Ising chain of seven spins with a mode that reaches three spins

With Pauli matrices X, Y, Z, and no cut-off on the quanta, whose energy is the unit,
H = h + a†a + gV(a + a†), g = 0.3,
h = 0.25(X₁ + X₂ + X₃ + X₄ + X₅ + X₆ + X₇) − 0.25(Z₁Z₂ + Z₂Z₃ + Z₃Z₄ + Z₄Z₅ + Z₅Z₆ + Z₆Z₇),
V = Z₂ + Z₆ + Z₇.
Enclose the lowest energy E.

Bounds are rounded outwards (lower ones down, upper ones up). Gaps come from the printed numbers.

h has the lowest level −2.142. With |A|² = A†A, dropping |a + gV|² leaves h − 0.09V² ≥ −2.754, where
V² = 3 + 2(Z₂Z₆ + Z₂Z₇ + Z₆Z₇).
The bound ignores the commutators
C = [h, V] = −0.5i(Y₂ + Y₆ + Y₇),
D = [V, C] = −X₂ − X₆ − X₇,
C†C = 0.75 + 0.5(Y₂Y₆ + Y₂Y₇ + Y₆Y₇).

Eigenstates have ⟨[H, Va]⟩ = ⟨(C − V)a − gV²⟩ = 0. Adding cg times this and its adjoint turns the square into |a + g(1 − c)V − gcC|², and leaves h − g²[(1 + c²)V² − c(1 − c)D + c²C†C]. Its lowest level, a lower bound on E for any c, is at least −2.752 at c = 0.02, −2.752 at 0.03, −2.751 at 0.05, −2.752 at 0.1 and −2.758 at 0.15 (near the best of eleven values tried, 50 ms in all). For c = 0.05 the operator is
h − 0.090225V² + 0.004275D − 0.000225C†C = −0.27084375 + 0.25(X₁ + X₃ + X₄ + X₅) + 0.245725(X₂ + X₆ + X₇) − 0.25(Z₁Z₂ + Z₂Z₃ + Z₃Z₄ + Z₄Z₅ + Z₅Z₆) − 0.0001125(Y₂Y₆ + Y₂Y₇ + Y₆Y₇) − 0.18045(Z₂Z₆ + Z₂Z₇) − 0.43045Z₆Z₇.

The adiabatic bound works with the coordinate q = (a + a†)/2 instead. The zero-point energy of an oscillator of frequency κ gives a†a ≥ (1 − κ²)q² − (1 − κ)/2, and what is left can be minimized at each q. The lowest level of h + 0.6qV is concave in q, so it lies above its chords, and its slope is at most 1.8 in size. At q = 0, ±0.2, …, ±1.2 it is at least −2.142, −2.364, −2.676, −3.006, −3.347, −3.692, −4.041. With κ = 0.3 the worst piece is −1.967 − 1.725q + 0.91q² − 0.35, at q ≈ 0.948, so E ≥ −3.135. A finer and wider grid gives −3.134 at κ = 0.3, and a coherent state at q = 0.85 gives E ≤ −2.709.

Ritz gives −2.502 with 1 quantum, −2.654 with 2, −2.7221 with 4 and −2.7259303 with 8. From below, E ≥ x if every 128×128 pivot Fₙ = h + n − x − (n + 1)g²VFₙ₊₁⁻¹V is positive, where a completed square shows Fₙ ≥ n/2 for large n. With that and Ritz at 17 quanta, E is in [−2.7259313, −2.7259312] (0.2 s). Relative to the shift from h's level (≈ 0.584) the gaps are 4.8% (square), 4.3% (commutator) and 70% (adiabatic).

uncertified means | h | V² | D | C†C
lowest level at c = 0 | −2.04 | 7.98 | 1.25 | 0.58
at c = 0.05 | −2.03 | 8.02 | 1.23 | 0.58
Ritz state, with ⟨a†a⟩ ≈ 0.71 | −1.99 | 8.26 | 1.01 | 0.70

As g varies, with the lower bounds on the left:
g | square | commutator (c) | adiabatic (κ) | E | coherent state
0.075 | −2.171 | −2.170 (0.15) | −2.266 (0.82) | [−2.166, −2.165] | −2.141
0.15 | −2.266 | −2.264 (0.1) | −2.486 (0.6) | [−2.250, −2.249] | −2.204
0.225 | −2.454 | −2.450 (0.1) | −2.771 (0.4) | [−2.428, −2.427] | −2.396
0.3 | −2.754 | −2.751 (0.05) | −3.134 (0.3) | [−2.726, −2.725] | −2.709
0.45 | −3.702 | −3.700 (0.03) | −4.142 (0.15) | [−3.681, −3.680] | −3.675
0.6 | −5.088 | −5.086 (0.02) | −5.553 (0.1) | [−5.073, −5.072] | −5.070